Closed-form bounds for a benzenoid C₂₆H₁₆ hydrocarbon of six rings in the Hubbard model

The molecule is C₂₆H₁₆, with the SMILES c1ccc2c(c1)ccc1cc3c(ccc4ccc5ccccc5c43)cc12. Its 26 carbons, numbered in that order, have one π orbital each, and the 31 bonds are 1–2–3–4–5–6, 7–8–…–24, 25–26, 1–6, 4–26, 5–7, 9–26, 11–24, 12–25, 15–24 and 18–23. The Hamiltonian is H = −t Σ hᵢⱼ + U Σ nᵢ↑nᵢ↓, where hᵢⱼ = Σσ (c†ᵢσ cⱼσ + h.c.) hops along a bond. Here t = 1 and U = 2.4, so energies are in units of t.

We bracket E₀, the lowest energy of this finite lattice model with 26 π electrons, from the bond graph and its spectrum. Working figures are rounded, while bounds come from interval arithmetic.

Bounds are rounded outwards (lower ones down, upper ones up), and working figures to the nearest. Gaps and percentages come from the printed bounds.

The graph is bipartite, with the 13 atoms 1, 3, 5, 8, 10, 12, 14, 16, 18, 20, 22, 24 and 26 on one sublattice and 13 on the other, so by Lieb's theorem the ground state has spin 0. Its adjacency matrix A has no zero eigenvalues, and the eigenvalues are ±x, where y = x² solves y¹³ − 31y¹² + 419y¹¹ − … − 361 = 0. So x = 2.55215, 2.37633, 2.07733, 1.80968, 1.58548, 1.46154, 1.35257, 1.22192, 1.14851, 0.86450, 0.79687, 0.61028 and 0.45065. Dropping the repulsion gives E₀ ≥ −2Σx ≥ −36.616.

At half filling the repulsion equals 1.2Σ(nᵢ − 1)². Give each atom all of its repulsion and half of each hop. Its d neighbours act as one orbital with hopping √d/2, so that star's lowest energy is 0.6 − √(0.36 + d). With 16 of degree 2 and 10 of degree 3, E₀ ≥ −16×0.9363 − 10×1.2331 = −27.3118.

Langer and Mattis's bound splits H − 15.6 by spin, into two copies of Tσ + 0.6Σsᵢ(nᵢσ − ½), where Tσ is one spin's hopping and sᵢ = 2nᵢ,−σ − 1 = ±1 is conserved. With s the diagonal matrix of those signs, each is at least −½tr√(A² + 0.36 − 0.6(As + sA)). Changing sign on one sublattice reverses only the last term, so by concavity it can be dropped:
E₀ ≥ 15.6 − tr√(A² + 0.36) ≈ 15.6 − 2(2.6217 + 2.4509 + 2.1622 + 1.9066 + 1.6952 + 1.5799 + 1.4797 + 1.3613 + 1.2958 + 1.0523 + 0.9975 + 0.8558 + 0.7504) = −24.8186, and the certified bound is E₀ ≥ −24.819.

For upper bounds, let the two spins fill the negative levels of −A with opposite staggered potentials ±Δ. At Δ = 0.3, with ω = √(x² + Δ²), each eigenvalue ±x contributes −x²/ω to the hopping energy and Δ/ω to the total staggered moment.

x | eigenvalues | ω | x²/ω | Δ/ω
2.55215 | 2 | 2.5697 | 2.5347 | 0.1167
2.37633 | 2 | 2.3952 | 2.3576 | 0.1253
2.07733 | 2 | 2.0989 | 2.0560 | 0.1429
1.80968 | 2 | 1.8344 | 1.7853 | 0.1635
1.58548 | 2 | 1.6136 | 1.5579 | 0.1859
1.46154 | 2 | 1.4920 | 1.4317 | 0.2011
1.35257 | 2 | 1.3854 | 1.3205 | 0.2165
1.22192 | 2 | 1.2582 | 1.1867 | 0.2384
1.14851 | 2 | 1.1870 | 1.1113 | 0.2527
0.86450 | 2 | 0.9151 | 0.8167 | 0.3278
0.79687 | 2 | 0.8515 | 0.7457 | 0.3523
0.61028 | 2 | 0.6800 | 0.5477 | 0.4412
0.45065 | 2 | 0.5414 | 0.3751 | 0.5541

The hopping energy is −35.6538, and the moment per atom is m = 0.25526. Each atom's double occupancy is (1 − mᵢ²)/4, and uneven moments only lower the total, so this spin-density wave's repulsion is at most 15.6(1 − m²) ≈ 14.5835, and E₀ ≤ −21.070. A self-consistent unrestricted determinant reaches −21.102, with |n↑ − n↓| = 0.41 (10, 25), 0.38 (7), 0.37 (8, 13, 14), 0.35 (16, 17), 0.33 (6, 19), 0.32 (3, 22), 0.30 (2), 0.29 (1, 20, 21, 24), 0.26 (26), 0.25 (9, 11, 12), 0.24 (4, 15), 0.23 (5, 23) and 0.22 (18) on the atoms in brackets.

The free determinant Φ can also be mixed with Σ(nᵢ↑ − ½)(nᵢ↓ − ½)Φ. Φ's bond orders pᵢⱼ = (sign A)ᵢⱼ run from 0.450 on 4–26 to 0.780 on 7–8. Before rounding, they have Σp⁴ = 4.4444 over all pairs and Σp³ = 6.8468 over bonds. By Wick's theorem the new state has norm² v = (26 + 2×4.4444)/16 = 2.1806, and lies (36.6156 + 2×6.8468)/(4v) = 5.7678 above Φ. This two-state mixture has about −21.0156 + 2.8839 − √(2.8839² + 5.76v), and gives E₀ ≤ −22.700.

With the two-state mixture, −24.819 ≤ E₀ ≤ −22.700, a gap of 9.3% of that state's binding energy from separate atoms. Redoing the closed-form constructions at other U, with Δ retuned (to 0, the free determinant, for U ≤ 2), gives:

U | E₀ ≥ | ≤ spin-density wave | ≤ two-state mixture | gap to the best of these
0.5 | −33.550 | −33.365 | −33.458 | 0.27%
1 | −30.838 | −30.115 | −30.471 | 1.2%
2 | −26.334 | −23.615 | −24.859 | 5.9%
4 | −19.982 | −14.216 | −14.304 | 40%
8 | −12.992 | −7.567 | 6.109 | 72%
16 | −7.332 | −3.851 | 46.467 | 90%